Local energies for Rydberg atoms with blockade on a graph of five sites and eight bonds

The bonds ⟨ij⟩ are 1–2, 1–3, 2–3, 2–4, 2–5, 3–4, 3–5, 4–5. Each atom is 0 or 1 (excited, at energy δ), and bonded atoms are never both excited. Each allowed flip has amplitude −g. Enclose the lowest eigenvalue E₀ for
  (a) g = 3 on sites 4, 5 and 2 elsewhere; δ = 1 on site 1 and 2 elsewhere
  (b) g = 1; δ = −4
  (c) g = 1; δ = 2

Bounds are rounded outwards (lower ones down, upper ones up). Percentages come from the rounded numbers as printed.

(a) No off-diagonal element is positive, so by Perron–Frobenius some ground state is nonnegative and has every symmetry. Up to the site permutations (2 3) and (4 5), the amplitudes (with their weights) are ψ₁ on 00000 (1), ψ₂ on 10000 (1), ψ₃ on 01000 (2), ψ₄ on 00010 (2), ψ₅ on 10010 (2). The weight w counts the configurations that share an amplitude. H is symmetric for the squared norm Σ wψ², and ⟨H⟩ = Σ wψ(Hψ)/Σ wψ². On the amplitudes, H acts as
  (Hψ)₁ = −2ψ₂ − 4ψ₃ − 6ψ₄
  (Hψ)₂ = −2ψ₁ + ψ₂ − 6ψ₅
  (Hψ)₃ = −2ψ₁ + 2ψ₃
  (Hψ)₄ = −3ψ₁ + 2ψ₄ − 2ψ₅
  (Hψ)₅ = −3ψ₂ − 2ψ₄ + 3ψ₅
The row sums are −12, −7, 0, −3, −2, so E₀ ≥ −12 (Gershgorin).

For any positive ψ, the lowest level is a weighted average of the entry-by-entry ratios Hψ/ψ, as the overlap of ψ with that nonnegative ground state shows. So the least ratio is a lower bound (Barta), while ⟨H⟩ is an upper bound. ψ = (4, 3, 1, 2, 2) gives Hψ = (−22, −17, −6, −12, −7), with ratios of about −5.5, −5.67, −6, −6, −3.5. The least gives E₀ ≥ −6, and ⟨H⟩ = (−88 − 51 − 12 − 48 − 28)/(16 + 9 + 2 + 8 + 8) = −227/43 ≤ −5.2790.

ψ = (14, 9, 4, 7, 5) gives Hψ = (−76, −49, −20, −38, −26), with ratios of about −5.43, −5.44, −5, −5.43, −5.2. The least gives E₀ ≥ −49/9 ≥ −5.4445, and ⟨H⟩ = (−1064 − 441 − 160 − 532 − 260)/(196 + 81 + 32 + 98 + 50) = −2457/457 ≤ −5.3763.

ψ = (72, 46, 20, 36, 25) gives Hψ = (−388, −248, −104, −194, −135), with ratios of about −5.39, −5.39, −5.2, −5.39, −5.4. The least gives E₀ ≥ −27/5 = −5.4, and ⟨H⟩ = (−27936 − 11408 − 4160 − 13968 − 6750)/(5184 + 2116 + 800 + 2592 + 1250) ≤ −5.3778.

Hence −5.4 ≤ E₀ ≤ −5.3778, a gap of 0.41% of the trial energy's depth below the best unsymmetrized configuration (at 0). Numerically (uncertified) E₀ ≈ −5.3782, so the lower bound has 98% of the slack.

(b) Now
  (Hψ)₁ = −ψ₂ − 2ψ₃ − 2ψ₄
  (Hψ)₂ = −ψ₁ − 4ψ₂ − 2ψ₅
  (Hψ)₃ = −ψ₁ − 4ψ₃
  (Hψ)₄ = −ψ₁ − 4ψ₄ − ψ₅
  (Hψ)₅ = −ψ₂ − ψ₄ − 8ψ₅
The row sums are −5, −7, −5, −6, −10, so E₀ ≥ −10.

ψ = (2, 3, 1, 2, 6) gives Hψ = (−9, −26, −6, −16, −53), with ratios of about −4.5, −8.67, −6, −8, −8.83. The least gives E₀ ≥ −53/6 ≥ −8.8334, and ⟨H⟩ = (−18 − 78 − 12 − 64 − 636)/(4 + 9 + 2 + 8 + 72) = −808/95 ≤ −8.5052.

ψ = (2, 7, 1, 4, 15) gives Hψ = (−17, −60, −6, −33, −131), with ratios of about −8.5, −8.57, −6, −8.25, −8.73. The least gives E₀ ≥ −131/15 ≥ −8.7334, and ⟨H⟩ = (−34 − 420 − 12 − 264 − 3930)/(4 + 49 + 2 + 32 + 450) = −4660/537 ≤ −8.6778.

ψ = (9, 34, 2, 18, 75) gives Hψ = (−74, −295, −17, −156, −652), with ratios of about −8.22, −8.68, −8.5, −8.67, −8.69. The least gives E₀ ≥ −652/75 ≥ −8.6934, and ⟨H⟩ = (−666 − 10030 − 68 − 5616 − 97800)/(81 + 1156 + 8 + 648 + 11250) ≤ −8.6875.

Hence −8.6934 ≤ E₀ ≤ −8.6875, a gap of 0.86% of the trial energy's depth below the best unsymmetrized configuration (at −8). Numerically E₀ ≈ −8.68774, so the lower bound has 96% of the slack.

(c) Now
  (Hψ)₁ = −ψ₂ − 2ψ₃ − 2ψ₄
  (Hψ)₂ = −ψ₁ + 2ψ₂ − 2ψ₅
  (Hψ)₃ = −ψ₁ + 2ψ₃
  (Hψ)₄ = −ψ₁ + 2ψ₄ − ψ₅
  (Hψ)₅ = −ψ₂ − ψ₄ + 4ψ₅
The row sums are −5, −1, 1, 0, 2, so E₀ ≥ −5.

ψ = (6, 3, 2, 2, 1) gives Hψ = (−11, −2, −2, −3, −1), with ratios of about −1.83, −0.67, −1, −1.5, −1. The least gives E₀ ≥ −11/6 ≥ −1.8334, and ⟨H⟩ = (−66 − 6 − 8 − 12 − 2)/(36 + 9 + 8 + 8 + 2) = −94/63 ≤ −1.4920.

ψ = (18, 7, 5, 6, 3) gives Hψ = (−29, −10, −8, −9, −1), with ratios of about −1.61, −1.43, −1.6, −1.5, −0.33. The least gives E₀ ≥ −29/18 ≥ −1.6112, and ⟨H⟩ = (−522 − 70 − 80 − 108 − 6)/(324 + 49 + 50 + 72 + 18) = −262/171 ≤ −1.5321.

ψ = (88, 31, 25, 28, 11) gives Hψ = (−137, −48, −38, −43, −15), with ratios of about −1.56, −1.55, −1.52, −1.54, −1.36. The least gives E₀ ≥ −137/88 ≥ −1.5569, and ⟨H⟩ = (−12056 − 1488 − 1900 − 2408 − 330)/(7744 + 961 + 1250 + 1568 + 242) ≤ −1.5454.

Hence −1.5569 ≤ E₀ ≤ −1.5454, a gap of 0.74% of the trial energy's depth below the best unsymmetrized configuration (at 0). Numerically E₀ ≈ −1.5456, so the lower bound has 98% of the slack.